Which solvable potential comes closest to a well behind a barrier?

In the continuum in three dimensions, H = −∇² + V(r) (ħ = 1, mass ½), with V(r) = 3(r − 3)e^(−r). With n radial nodes, bound the level (n = 0, ℓ = 0) by pointwise comparison with solvable potentials. Errors, in brackets, are relative to the binding energy.

Bounds are rounded outwards (lower ones down, upper ones up). Errors and the gap come from the printed numbers.

Let U be V plus the centrifugal term. If U − W ≥ c everywhere, min–max puts each level above c plus W's level, and U − W ≤ c puts it below. Each c is proved in interval arithmetic, for rounded parameters. Only some of the forms tried are listed. On each side the last is the best, leaving aside any that barely improves on a simpler one. Errors are measured from the middle of the node count's interval.

For n = 0, ℓ = 0, U = 3(r − 3)e^(−r), and a validated node count gives −0.8469 < E < −0.8468.
- The Pöschl–Teller form, W = α²s(s − 1)/sinh²(αr) − α²b(b + 1) sech²(αr), has the level −α²(b − s − 2n)² if b > s + 2n. With α = 1.1, s = 0.92 and b = 1.7: W = −0.089056/sinh²(1.1r) − 5.5539 sech²(1.1r) and U − W ≥ −0.2325, tightest at r ≈ 0.33 and 1.4. Adding −(1.1·0.78)² ≈ −0.7362 gives E ≥ −0.969 (14%).
- The Kratzer form, W = s(s − 1)/r² − b/r, has the level −b²/(2n + 2s)². With s = 1.47 and b = 4.49: W = 0.6909/r² − 4.49/r and U − W ≤ 1.69, tightest at r ≈ 0.43 and 1.7. Adding −(4.49/2.94)² ≈ −2.3324 gives E ≤ −0.642 (24%).
- Pöschl–Teller, with α = 1, s = 1 and b = 1.88: W = −5.4144 sech²(r) and U − W ≤ 0.075, tightest at r ≈ 0.90 and 3.6. Adding −(1·0.88)² ≈ −0.7744 gives E ≤ −0.699 (17%).
The gap is 32%. This is how far the two best curves lie from U:
r | 0.27 | 0.59 | 1.1 | 1.9 | 3
probability inside r | 2% | 15% | 50% | 86% | 98%
Pöschl–Teller, below | 0.052 | 0.152 | 0.039 | 0.074 | 0.263
Pöschl–Teller, above | 1.289 | 0.189 | 0.028 | 0.105 | 0.022